How much charge puts PO²²⁺'s 1sσ level at −200?

An electron in ℝ³ has H = −½Δ − λ(15/r_A + 8/r_B) in atomic units, with A and B fixed 0.2 apart. 1sσ is the lowest level with axial angular momentum 0. We enclose the coupling λ at which its energy is −200.

Bounds are rounded outwards (lower ones down, upper ones up), and the denominator ⟨P·WP⟩ is rounded down. Gaps come from the printed bounds.

Put ξ = (r_A+r_B)/0.2, η = (r_B−r_A)/0.2 and ψ = e^(−2ξ)P(ξ,η). Times 2r_Ar_B, the equation becomes LP = λWP, with W = 4.6ξ + 1.4η ≥ 3.2 and
LP = −(ξ²−1)(P_ξξ − 4P_ξ) − 2ξ(P_ξ − 2P) − (1−η²)(P_ηη − 4P) + 2ηP_η.
L is symmetric for the weight e^(−4ξ), under which ξ and η are independent, with ⟨ξ⟩ = 5/4, ⟨ξ²⟩ = 13/8, ⟨ξ³⟩ = 71/32, ⟨ξ⁴⟩ = 103/32, ⟨η²⟩ = 1/3, ⟨η⁴⟩ = 1/5, ⟨η⁶⟩ = 1/7, ⟨η⁸⟩ = 1/9, ⟨η¹⁰⟩ = 1/11 and ⟨η¹²⟩ = 1/13.

λ is the lowest eigenvalue of this problem, and Temple's bound needs a floor ρ under the second. The values of 1/λ are the eigenvalues of the attraction relative to −½Δ + 200. For one charge Z they are (1/20)Z times 1 (once), 1/2, 1/3, …, from hydrogen's levels at m = 0. By Weyl's inequality, the sum's second is at most A's second plus B's first. So 1/λ₂ ≤ (3/4)(1/2) + (2/5)(1), and ρ = 40/31 will do. Adding the two top ones already gives λ ≥ 20/23.

L acts as
L(1) = 4 + 4ξ − 4η²,
L(η) = 6η + 4ξη − 4η³,
L(η²) = −2 + 10η² + 4ξη² − 4η⁴,
L(η³) = −6η + 16η³ + 4ξη³ − 4η⁵,
L(ξη⁴) = −12ξη² − 4η⁴ + 22ξη⁴ + 8ξ²η⁴ − 4ξη⁶,
so P = 4 + 5η + 5η² + 3η³ + ξη⁴ has LP = 6 + 16ξ + 12η + 20ξη + 34η² + 8ξη² + 28η³ + 12ξη³ − 24η⁴ + 22ξη⁴ − 12η⁵ + 8ξ²η⁴ − 4ξη⁶ and WP = 18.4ξ + 5.6η + 23ξη + 7η² + 23ξη² + 7η³ + 13.8ξη³ + 4.2η⁴ + 4.6ξ²η⁴ + 1.4ξη⁵.
Then ⟨P·LP⟩/⟨P·WP⟩ ≈ 418.723/360.052, the mean, is between 1.1629 and 1.163, so λ ≤ 1.163. The residual f = LP − 1.16WP is
6 − 5.344ξ + 5.504η − 6.68ξη + 25.88η² − 18.68ξη² + 19.88η³ − 4.008ξη³ − 28.872η⁴ + 22ξη⁴ − 12η⁵ + 2.664ξ²η⁴ − 1.624ξη⁵ − 4ξη⁶.
Averaged over η, f² is about 134.85 − 224.97ξ + 103.84ξ² − 8.8262ξ³ + 0.78854ξ⁴, and its exact coefficients give ⟨f²⟩ ≤ 5.33. The variance is at most ⟨f²/W⟩/⟨P·WP⟩, and W ≥ 3.2 puts that under 5.33/(3.2×360.052) ≤ 0.00463. Temple's bound, mean − variance/(ρ − mean), is λ ≥ 1.1629 − 0.00463/(40/31 − 1.163) ≥ 1.126.

Goerisch's device recovers what W ≥ 3.2 wastes: for any polynomial w, ⟨f²/W⟩ ≤ 2⟨fw⟩ − ⟨Ww²⟩ + ⟨(f−Ww)²⟩/3.2. From 1.67 at w = 0, the best w of degrees (0,1) in ξ and η gives 1.61 (λ ≥ 1.1277), (1,2) gives 0.874 (λ ≥ 1.1438), (1,4) gives 0.806 (λ ≥ 1.1453), (2,6) gives 0.711 (λ ≥ 1.1473) and (4,8) gives 0.704 (λ ≥ 1.1475).

At w = 0, dropping any term but the 4 from 4 + 5η + 5η² + 3η³ + ξη⁴ leaves [0.01, 1.23] without 5η, [0.17, 1.21] without 5η², [0.89, 1.18] without 3η³ and [1.082, 1.165] without ξη⁴.

Lehmann's method maximizes Temple's bound over all P of given degrees in ξ and η, still with ρ = 40/31. The small w has the same degrees as P, and the large w, which the gap refers to, one more in ξ and two more in η. Each row raises whichever degree turns out to help more.
degrees | λ ≥ (small w) | λ ≥ (large w) | λ ≤ | gap/λ | time
(0,0) | none | none | 1.334 | – | 3 ms
(0,1) | none | 0.180 | 1.225 | 90% | 5 ms
(0,2) | 0.938 | 1.035 | 1.171 | 12% | 9 ms
(0,3) | 1.094 | 1.128 | 1.165 | 3.2% | 10 ms
(1,3) | 1.134 | 1.145 | 1.163 | 1.5% | 30 ms
(1,4) | 1.1589 | 1.1601 | 1.1616 | 0.13% | 40 ms
(1,5) | 1.16075 | 1.16117 | 1.16155 | 0.033% | 50 ms
(2,5) | 1.161406 | 1.161462 | 1.161535 | 0.0063% | 0.1 s
(2,6) | 1.161497 | 1.161516 | 1.161534 | 0.0015% | 0.2 s

By scaling, charges 15 and 8 at the distance 0.2λ have the energy (−200)/λ². By the virial theorem, distance times energy falls as they part, so PO²²⁺ at 0.2 has 1sσ above (−200)/1.161516 ≥ −172.2.